Cutting a C₂₄H₁₆ hydrocarbon with five hexagons into fragments: lower bounds in the Hubbard model

The molecule is C₂₄H₁₆, with the SMILES C=C1C=CC2=CC3=C4C(=C(C5=CC=CC=C5)C=C3)C=CC=C4C2=C1. Its 24 carbons, numbered in that order, have one π orbital each, and the 28 bonds are 1–2–…–16, 17–18, 19–20–21–22–23–24, 2–24, 5–23, 7–18, 8–22, 9–19, 10–17 and 11–16. The Hamiltonian is H = −t Σ hᵢⱼ + U Σ nᵢ↑nᵢ↓, where hᵢⱼ = Σσ (c†ᵢσ cⱼσ + h.c.) hops along a bond. Here t = 1 and U = 6, so energies are in units of t.

We bound E₀, the lowest energy of this finite lattice model with 24 π electrons, using interacting pieces of at most six atoms.

Bounds are rounded outwards (lower ones down, upper ones up). Gaps and percentages come from the printed numbers.

From above, the best determinant found, which breaks spin symmetry with |n↑ − n↓| up to 0.95, gives −8.977 and a matrix-product state of bond dimension 300 gives E₀ ≤ −11.323, with a hopping energy of −21.0. For a lower bound, put xᵢ = nᵢ − 1 and qᵢ = xᵢ²/2. Since Σxᵢ = 0, the on-site terms equal 6Σqᵢ. If H is cut into pieces, E₀ is at least the sum of their lowest eigenvalues, each taken over all electron numbers N and spins S (Anderson's bound).

Start with the stars (an atom and its neighbours). A piece that lies inside a larger one is dropped. Each term is shared equally among those of the 23 pieces that contain it. Like pieces share a row.

piece | how many | N, S | energy ≥
−h₁₂ − (1/2)(h₂₃ + h₂,₂₄) + 6q₁ + 2(q₂ + q₃ + q₂₄) | 1 | 4, 1 | −1.1116
−(1/2)(h₂₃ + h₃₄) + 2(q₂ + q₃ + q₄) | 5 | 3, 1/2 | −0.6181
−(1/2)(h₂,₂₄ + h₂₃,₂₄) + 2(q₂ + q₂₄) + (3/2)q₂₃ | 8 | 3, 1/2 | −0.6500
−(1/2)(h₄₅ + h₅₆ + h₅,₂₃) + 2(q₄ + q₆) + (3/2)(q₅ + q₂₃) | 3 | 4, 1 | −0.9086
−(1/2)(h₅₆ + h₆₇) + (3/2)(q₅ + q₇) + 2q₆ | 1 | 3, 1/2 | −0.6813
−(1/2)(h₅,₂₃ + h₂₂,₂₃ + h₂₃,₂₄) + (3/2)(q₅ + q₂₂ + q₂₃) + 2q₂₄ | 4 | 4, 1 | −0.9391
−(1/2)(h₇₈ + h₈₉ + h₈,₂₂) + (3/2)(q₇ + q₈ + q₉ + q₂₂) | 1 | 4, 1 | −0.9691

So E₀ ≥ −1.1116 − 5×0.6181 − 8×0.6500 − 3×0.9086 − 0.6813 − 4×0.9391 − 0.9691 = −17.5347. The pieces' ground states disagree: ⟨h₂₃⟩ is 0.68 in {1, 2, 3, 24} but 1.05 in {2, 3, 4} (the symmetry-averaged trial state has 0.61), and ⟨q₈⟩ is 0.069 in {8, 9, 10, 19} but 0.152 in {7, 8, 9, 22} (the trial state has 0.081). Moving a little of a term to the piece where it contributes the higher energy raises the sum.

The next table tunes the shares, then adds a free-electron piece that spans the whole graph (its minimum is −Σ|one-electron levels|), and then lets overlapping pieces trade terms Sᵢ·Sⱼ, xᵢxⱼ and longer hops that cancel in the sum. A linking piece is a bond that those rings miss, with its neighbours if that makes at most six.

pieces | how many | atoms in each | equal | tuned | free piece | trades | gap/hopping energy | seconds
bonds | 28 | 2 | −30.79 | −30.58 | −25.19 | −25.19 | 66% | 9.0
stars | 23 | 3–4 | −17.54 | −14.39 | −14.39 | −14.22 | 14% | 12
connected triples | 41 | 3 | −19.59 | −17.14 | −17.14 | −17.05 | 27% | 27
hexagons with linking pieces | 7 | 4–6 | −15.10 | −14.18 | −14.18 | −14.01 | 13% | 32
connected sets of four | 69 | 4 | −19.04 | −13.93 | −13.93 | −13.47 | 10% | 160
bonds with all their neighbours | 27 | 4–6 | −16.77 | −13.27 | −13.27 | −12.90 | 7.5% | 140

For the bonds with all their neighbours, the three steps remove 64%, 0% and 7% of the equal shares' gap. The connected sets of four end above the hexagons with linking pieces, although the latter have up to six atoms.

Here is a whole certificate on the hexagons with linking pieces, with the shares from the column “tuned” rounded. A piece's slack is its mean in the trial state less its bound.

piece | copies | N, S | energy ≥ | slack
−h₁₂ − 0.6h₂₃ − 0.5h₂,₂₄ + 6q₁ + 6.1q₂ + 0.6q₃ − 0.1q₂₄ | 1 | 4, 1 | −0.929 | 0.082
−0.4h₂₃ − 0.5(h₂,₂₄ + h₅,₂₃) − (h₃₄ + h₄₅ + h₂₃,₂₄) − 0.1q₂ + 5.4q₃ + 6q₄ + 3.1q₅ + 2.6q₂₃ + 6.1q₂₄ | 1 | 6, 0 | −2.318 | 0.486
−(h₅₆ + h₆₇ + h₂₂,₂₃) − 0.5h₅,₂₃ − 0.4h₇₈ − 0.6h₈,₂₂ + 2.9q₅ + 6q₆ + 2.7q₇ + 1.6q₈ + 4.1q₂₂ + 3.4q₂₃ | 1 | 6, 0 | −2.585 | 0.998
−0.6h₇₈ − (h₇,₁₈ + h₁₇,₁₈) − 0.5(h₈₉ + h₁₀,₁₇) − 0.3h₉,₁₀ + 3.3q₇ + 2.9q₈ + 2.5q₉ + 0.3q₁₀ + 5.5q₁₇ + 6q₁₈ | 1 | 6, 0 | −1.957 | 0.455
−0.5h₈₉ − 0.4h₈,₂₂ − (h₉,₁₉ + h₁₉,₂₀ + h₂₀,₂₁ + h₂₁,₂₂) + 1.5q₈ + 3q₉ + 6(q₁₉ + q₂₀ + q₂₁) + 1.9q₂₂ | 1 | 6, 0 | −2.596 | 0.431
−0.7h₉,₁₀ − h₁₀,₁₁ − 0.5(h₁₀,₁₇ + h₁₁,₁₂ + h₁₁,₁₆) + 0.5(q₉ + q₁₂ + q₁₆ + q₁₇) + 5.7q₁₀ + 6.3q₁₁ | 1 | 6, 0 | −1.477 | 0.347
−0.5(h₁₁,₁₂ + h₁₁,₁₆) − (h₁₂,₁₃ + h₁₃,₁₄ + h₁₄,₁₅ + h₁₅,₁₆) − 0.3q₁₁ + 5.5(q₁₂ + q₁₆) + 6(q₁₃ + q₁₄ + q₁₅) | 1 | 6, 0 | −2.326 | 0.066

So E₀ ≥ −0.929 − 2.318 − 2.585 − 1.957 − 2.596 − 1.477 − 2.326 = −14.188. The slacks add up to 2.865, which is this certificate's gap, and 35% of that lies in the piece on {5, 6, 7, 8, 22, 23}. The best entry in the table of all the cuts gives −12.90 ≤ E₀ ≤ −11.323.